⁷¹Ge in the p3/2–f5/2–p1/2 shell model with pairing and quadrupole forces

⁷¹Ge is modelled as four protons and eleven neutrons outside an inert ⁵⁶Ni core, in the finite basis of the orbits 1p3/2, 0f5/2 and 1p1/2 at ε = 0, 0.8 and 1.1 MeV. They interact only through isovector pairing of time-reversed states, with G = 0.3 MeV (so that a J = 0 pair in one orbit gains (j + ½)G), and the force −0.05 MeV·(r₁r₂/b²)² P₂(cos θ₁₂) between distinct nucleons, for oscillator orbitals of length b. Bound the ground-state energy E, the lowest of 822 levels.

Bounds are rounded outwards (lower ones down, upper ones up). Gaps come from the printed numbers, and each set of other percentages is rounded to sum to 100%, counting any unlisted rest.

Diagonal elements of the interaction V, in MeV:
p3/2–p3/2, J = 0…3: −0.80, −0.04, 0.12, −0.04
p3/2–f5/2, J = 1…4: −0.17, 0.05, 0.10, −0.07 (T = 0) and −0.15, −0.004, 0.15, −0.04 (T = 1)
p3/2–p1/2, J = 1, 2: −0.20, −0.04 (T = 0) and 0.20, 0.04 (T = 1)
f5/2–f5/2, J = 0…5: −1.13, −0.15, −0.02, 0.10, 0.12, −0.08
f5/2–p1/2, J = 2, 3: 0.03, −0.14 (T = 0) and −0.03, 0.14 (T = 1)
p1/2–p1/2, J = 0, 1: −0.30, 0
Between J = 0 pairs in p3/2, f5/2, p1/2, V ≈ [−0.80, −0.78, −0.71; −0.78, −1.13, −0.76; −0.71, −0.76, −0.30].

Average over all determinants of protons (p3/2)⁴, neutrons (p3/2)⁴ (f5/2)⁶ (p1/2)¹. Pair counts times means of the unrounded V, isospin 0 then 1, are 10·(−0.0405) + 18·(−0.0325) for p3/2–p3/2, 12·(−0.0100) + 36·0.0100 for p3/2–f5/2, 2·(−0.1013) + 6·0.1013 for p3/2–p1/2, 15·(−0.0137) for f5/2–f5/2 and 6·0.0700 for f5/2–p1/2. With Σε = 5.9, this centroid gives E ≤ 5.77.

H is the sum over 105 pairs of V + (ε₁ + ε₂)/14, whose lowest eigenvalues, with their (J, T), are at least −2.223 (0, 1), −0.433 (1, 0), −0.360 (1, 0), −0.296 (2, 0) and −0.278 (2, 1). So E ≥ 105·(−2.223) ≥ −233.42. By Sasaki's bound one pair state holds at most (15 − 1)/2 = 7 pairs, so filling the multiplets gives E ≥ 21·(−2.223) + 21·(−0.433) + 21·(−0.360) + 35·(−0.296) + 7·(−0.278) ≥ −75.65.

Minimizing ⟨H⟩ over two-body density matrices that obey necessary conditions gives a lower bound. Coupled to good angular momentum, the matrix has 63 entries, with ⟨T²⟩ ≥ 63/4. D, Q and G require ⟨O†O⟩ ≥ 0 for O = aa, a†a† and a†a, and T1 and T2 require ⟨O†O + OO†⟩ ≥ 0 for a†a†a† and a†a†a, in blocks labelled by the rank and isospin of O. Where a row's optimum clearly violates a block not yet imposed, one is named. The last row gives up isospin averaging, to fix exactly Z = 4 valence protons.
conditions | blocks, largest size | E ≥ | gap | violated eigenvalue | time
D | 10, 5 | −233.376 | 13527% | G(1, 0): −9.8 | 40 ms
DQ | 20, 5 | −74.680 | 4484% | G(1, 0): −3.5 | 60 ms
DG | 22, 8 | −1.785 | 330% | Q(3, 0): −0.25 | 80 ms
DQG | 32, 8 | 1.024 | 170% | T2(3/2, 1/2): −0.14 | 80 ms
+T1 | 45, 22 | 1.236 | 158% | T2(1/2, 1/2): −0.12 | 0.2 s
+T2 | 60, 66 | 2.572 | 82% | – | 1 s
+sharp Z | 64, 130 | 3.928 | 5.0% | – | 22 s
From above, Hartree–Fock (0.1 s) gives 5.770 and diagonalization (822 states, 0.1 s) gives 4.015. So 3.928 ≤ E ≤ 4.015 MeV, with the lower bound from the +sharp Z row, whose own certificate isn't printed. Gaps to that upper bound are shares of 1.755 MeV, the trial state's gain below the centroid.

In the trial state, the DQG certificate's squares make up its gap of 2.991 MeV (G 59%, Q 41%). Of its 12 G blocks, these matter most. Listed, from unrounded values, are the lowest eigenvalue at the DQ optimum, the MeV lost if the block is dropped, its squares' value in the trial state, and the main transitions in its leading square (where that is well determined).
block | eigenvalue | loss | value | transitions
(1, 0) | −3.50 | 4.2 | 0.64 | 39% f5/2→f5/2, 38% p3/2→p3/2, 22% f5/2→p3/2
(3, 0) | −2.99 | 2.9 | 0.34 | 38% p1/2→f5/2, 34% f5/2→f5/2, 13% f5/2→p1/2
(2, 0) | −2.99 | 1.6 | 0.65 | 57% f5/2→p3/2, 12% f5/2→f5/2, 10% p1/2→p3/2
(5, 0) | −2.56 | 0.26 | 0.01 | 100% f5/2→f5/2
(0, 0) | 3.06 | 0.23 | 0.11 | –
(4, 0) | −2.42 | 0.16 | 0.02 | 67% f5/2→p3/2, 33% p3/2→f5/2

The orbits' occupations (uncertified), and the number of pairs in the fullest J = 0 isotriplet, with I the total spin:
optimum | p3/2 | f5/2 | p1/2 | pairs | ⟨I²⟩
DQ | 5.38 | 7.62 | 2.00 | 36.70 | −347.7
DQG | 5.55 | 7.47 | 1.98 | 3.35 | 0.0
+T1 | 5.54 | 7.40 | 2.06 | 3.36 | 0.0
+T2 | 6.00 | 7.46 | 1.53 | 3.04 | 0.9
Hartree–Fock | 8.00 | 6.00 | 1.00 | 3.00 | 0.8
diagonalization | 6.25 | 7.37 | 1.38 | 2.89 | 0.8

Neighbouring nuclei, with the same H, have these two lower bounds and upper bound:
nucleus | DQG | +T2, proton number fixed exactly | E ≤
⁶⁹Ge | −5.07 | −0.93 | 0.44
⁷⁰Ge | −2.51 | 0.90 | 1.08
⁷¹Ge | 1.02 | 3.92 | 4.02
Removing a neutron from ⁷¹Ge changes E by −3.12 to −2.84 MeV.